Interpolating in the repulsion: masses 3, 1 and ∞ and charges −1, −1.2 and 1.2

In the 3D continuum (ħ = 1), three particles with masses 3, 1 and ∞ and charges −1, −1.2 and 1.2 have
H = p₁²/6 + p₂²/2 + 1.2/r₁₂ − 1.2/r₁₃ − 1.44/r₂₃.
E is the bottom of the spectrum, with particle 3 fixed.

Final and intermediate bounds are rounded outwards (lower ones down, upper ones up), with their coefficients rounded in the safe direction. Gaps come from the printed bounds.

1. Bazley's bound. Without 1.2/r₁₂ the ground state is exp(−3.6r₁₃ − 1.44r₂₃), at −2.16 − 1.0368 = −3.1968, and the next level is 0.7776 higher. That alone gives E ≥ −3.1968. The bare ground state has ⟨r₁₂⟩ = 3/7.2 + 3/2.88 − (3·3.6² + 7·3.6·1.44 + 3·1.44²)/(2·5.04³) ≤ 1.141, so by Cauchy–Schwarz 1.2/r₁₂ is at least 1.2/1.141 times its projector. That lifts this one state and leaves the next level where it is.
E ≥ −3.1968 + min(1.2/1.141, 0.7776) = −2.4192. Let E(c) be the energy with c/r₁₂ as the repulsion. The same value −2.4192 already bounds E(0.888), since 0.7776·1.141 ≤ 0.888, so the rest of the repulsion has gone unused.

2. A coupling at which nothing binds. Below the threshold, the deeper atom's energy, E(c) would be an eigenvalue (HVZ theorem), with an eigenfunction ψ. Following Lieb, take the inner product of its equation with r₁₃ψ. The p₁² term is positive by Hardy's inequality, particle 2's atom minus E(c) is positive, and particle 1's attraction gives minus its coupling. Adding the same for r₂₃ψ, c⟨(r₁₃ + r₂₃)/r₁₂⟩ is less than the sum of the attractive couplings, and it is at least c by the triangle inequality. At c = 1.2 + 1.44 = 2.64 no eigenvalue can lie below the threshold, so E(2.64) = −2.16.

3. Chords. E(c) is an infimum of linear functions, so it lies above its chords. More is true: after the best dilation a state has √(−⟨H⟩) = (net attraction)/(2√(kinetic energy)), which is linear in c, so their supremum √(−E) is convex and lies below its chords.
On the chord from c = 0 to 2.64, E = E(1.2) gives the far end the weight 1.2/2.64 = 5/11:
E ≥ −(6/11)·3.1968 − (5/11)·2.16 ≥ −2.7256,
E ≥ −((6/11)·√3.1968 + (5/11)·√2.16)² ≥ −2.7005.
On the chord from c = 0.888 to 2.64, E = E(1.2) gives the far end the weight (1.2 − 0.888)/(2.64 − 0.888) = 13/73:
E ≥ −(60/73)·2.4192 − (13/73)·2.16 ≥ −2.3731,
E ≥ −((60/73)·√2.4192 + (13/73)·√2.16)² ≥ −2.3720.

4. A trial state. Any state's mean energy bounds E from above. Put r₁₂ = x + y, r₁₃ = x + z, r₂₃ = y + z, with volume r₁₂r₁₃r₂₃ dx dy dz. For the weight exp(−αx − βy − γz), let Π = αβγ. In units of 1/Π³, the overlap (the integral of 1) is 2(α + β + γ)(αβ + αγ + βγ) − 4Π, and the integral of 1/r₁₂ is 2α²β² + (α + β + γ)Π. By parts, ψ = e^(−F) has ⟨p²⟩ = ⟨∇²F⟩/2. Between two exponentials with exponents a, b and a′, b′ at a particle, its p² gives (a + b)(a′ + b′) − (ab′ + a′b)(1 − cos θ), with θ the angle there, and the integral of 1 − cos θ₁ is 4α²(β + γ). Take ψ = φ + χ/2, with φ = exp(−11r₁₃ − r₂₃) and χ = exp(3r₁₂ − 9r₁₃ − 7r₂₃).
φ² has (α, β, γ) = (22, 2, 24), Π = 1056 and overlap 2·48·620 − 4·1056 = 55296. 1/r₁₂ gives 2·44² + 50688 = 54560, 1/r₁₃ gives 2·528² + 50688 = 608256 and 1/r₂₃ gives 2·48² + 50688 = 55296.
Then p₁² gives 11·608256 = 6690816 and p₂² gives 55296. The kinetic energy is (1/6)·6690816 + (1/2)·55296 = 1142784 and the net attraction is −1.2·54560 + 1.2·608256 + 1.44·55296 = 744061.44.
φχ has (α, β, γ) = (17, 5, 28), Π = 2380 and overlap 2·50·701 − 4·2380 = 60580. 1/r₁₂ gives 2·85² + 119000 = 133450, 1/r₁₃ gives 2·476² + 119000 = 572152 and 1/r₂₃ gives 2·140² + 119000 = 158200. The three 1 − cos θ give 38148, 4500 and 68992.
Then p₁² gives 66·60580 + 33·38148 = 5257164 and p₂² gives 4·60580 + 3·4500 = 255820. The kinetic energy is (1/6)·5257164 + (1/2)·255820 = 1004104 and the net attraction is −1.2·133450 + 1.2·572152 + 1.44·158200 = 754250.4.
χ² has (α, β, γ) = (12, 8, 32), Π = 3072 and overlap 2·52·736 − 4·3072 = 64256. 1/r₁₂ gives 2·96² + 159744 = 178176, 1/r₁₃ gives 2·384² + 159744 = 454656 and 1/r₂₃ gives 2·256² + 159744 = 290816.
Then p₁² gives −3·178176 + 9·454656 = 3557376 and p₂² gives −3·178176 + 7·290816 = 1501184. The kinetic energy is (1/6)·3557376 + (1/2)·1501184 = 1343488 and the net attraction is −1.2·178176 + 1.2·454656 + 1.44·290816 = 750551.04.
Relative to φ², the other two have the weights (264/595)³ ≈ 0.08734959 and (1/4)·(11/32)³ ≈ 0.01015472. The sums are about 61240.1 for the norm, 1244130 for the kinetic energy and 817567 for the attraction.
Multiplying the exponents by λ gives ⟨H⟩ ≤ 20.3157λ² − 13.3501λ. At λ ≈ 0.3286, E ≤ −13.3501²/(4·20.3157) ≤ −2.1931.

Result: −2.3720 ≤ E ≤ −2.1931. Relative to the threshold's magnitude, 2.16, the gaps are 46.5% (no repulsion), 10.5% (Bazley), 24.7% (chord from 0), 23.5% (its square-root form), 8.3% (chord from 0.888) and 8.3% (square-root chord from 0.888). A large basis gives −2.1961 (uncertified), 0.1759 above the lower bound and 0.003 below the upper. The last particle's binding energy is between 0.0331 and 0.212.

Second case. Three particles with masses 3, 1 and ∞ and charges −1, −3/2 and 1.2 have
H = p₁²/6 + p₂²/2 + 3/(2r₁₂) − 1.2/r₁₃ − 1.8/r₂₃.

1. Bazley's bound. Without 3/(2r₁₂) the ground state is exp(−3.6r₁₃ − 1.8r₂₃), at −2.16 − 1.62 = −3.78, and the next level is 1.215 higher. That alone gives E ≥ −3.78. The bare ground state has ⟨r₁₂⟩ = 3/7.2 + 3/3.6 − (3·3.6² + 7·3.6·1.8 + 3·1.8²)/(2·5.4³) = 925/972, so by Cauchy–Schwarz 3/(2r₁₂) is at least (3/2)/(925/972) times its projector.
E ≥ −3.78 + min((3/2)/(925/972), 1.215) = −2.565. The same value −2.565 already bounds E(1.16), since 1.215·(925/972) ≤ 1.16, so the rest of the repulsion has gone unused.

2. A coupling at which nothing binds. At c = 1.2 + 1.8 = 3 no eigenvalue can lie below the threshold, so E(3) = −2.16.

3. Chords.
On the chord from c = 0 to 3, E = E(3/2) gives the far end the weight (3/2)/3 = 1/2:
E ≥ −(1/2)·3.78 − (1/2)·2.16 = −2.97,
E ≥ −((1/2)·√3.78 + (1/2)·√2.16)² ≥ −2.914.
On the chord from c = 1.16 to 3, E = E(3/2) gives the far end the weight (3/2 − 1.16)/(3 − 1.16) = 17/92:
E ≥ −(75/92)·2.565 − (17/92)·2.16 ≥ −2.491,
E ≥ −((75/92)·√2.565 + (17/92)·√2.16)² ≥ −2.488.

4. A trial state. Take ψ = φ + 2χ/3, with φ = exp(−9r₁₃ − r₂₃) and χ = exp(3r₁₂ − 8r₁₃ − 6r₂₃).
φ² has (α, β, γ) = (18, 2, 20), Π = 720 and overlap 2·40·436 − 4·720 = 32000. 1/r₁₂ gives 2·36² + 28800 = 31392, 1/r₁₃ gives 2·360² + 28800 = 288000 and 1/r₂₃ gives 2·40² + 28800 = 32000.
Then p₁² gives 9·288000 = 2592000 and p₂² gives 32000. The kinetic energy is (1/6)·2592000 + (1/2)·32000 = 448000 and the net attraction is −(3/2)·31392 + 1.2·288000 + 1.8·32000 = 356112.
φχ has (α, β, γ) = (14, 4, 24), Π = 1344 and overlap 2·42·488 − 4·1344 = 35616. 1/r₁₂ gives 2·56² + 56448 = 62720, 1/r₁₃ gives 2·336² + 56448 = 282240 and 1/r₂₃ gives 2·96² + 56448 = 74880. The three 1 − cos θ give 21952, 2432 and 41472.
Then p₁² gives 45·35616 + 27·21952 = 2195424 and p₂² gives 3·35616 + 3·2432 = 114144. The kinetic energy is (1/6)·2195424 + (1/2)·114144 = 422976 and the net attraction is −(3/2)·62720 + 1.2·282240 + 1.8·74880 = 379392.
χ² has (α, β, γ) = (10, 6, 28), Π = 1680 and overlap 2·44·508 − 4·1680 = 37984. 1/r₁₂ gives 2·60² + 73920 = 81120, 1/r₁₃ gives 2·280² + 73920 = 230720 and 1/r₂₃ gives 2·168² + 73920 = 130368.
Then p₁² gives −3·81120 + 8·230720 = 1602400 and p₂² gives −3·81120 + 6·130368 = 538848. The kinetic energy is (1/6)·1602400 + (1/2)·538848 = 1609472/3 and the net attraction is −(3/2)·81120 + 1.2·230720 + 1.8·130368 = 389846.4.
Relative to φ², the other two have the weights (4/3)·(15/28)³ ≈ 0.2049927 and (4/9)·(3/7)³ = 12/343. The sums are about 40629.9 for the norm, 553476 for the kinetic energy and 447524 for the attraction.
Multiplying the exponents by λ gives ⟨H⟩ ≤ 13.623λ² − 11.014λ. At λ ≈ 0.4042, E ≤ −11.014²/(4·13.623) ≤ −2.226.

Result: −2.488 ≤ E ≤ −2.226. Relative to the threshold's magnitude, 2.16, the gaps are 71.9% (no repulsion), 15.7% (Bazley), 34.4% (chord from 0), 31.9% (its square-root form), 12.3% (chord from 1.16) and 12.1% (square-root chord from 1.16). A large basis gives −2.230 (uncertified). The last particle's binding energy is between 0.066 and 0.328.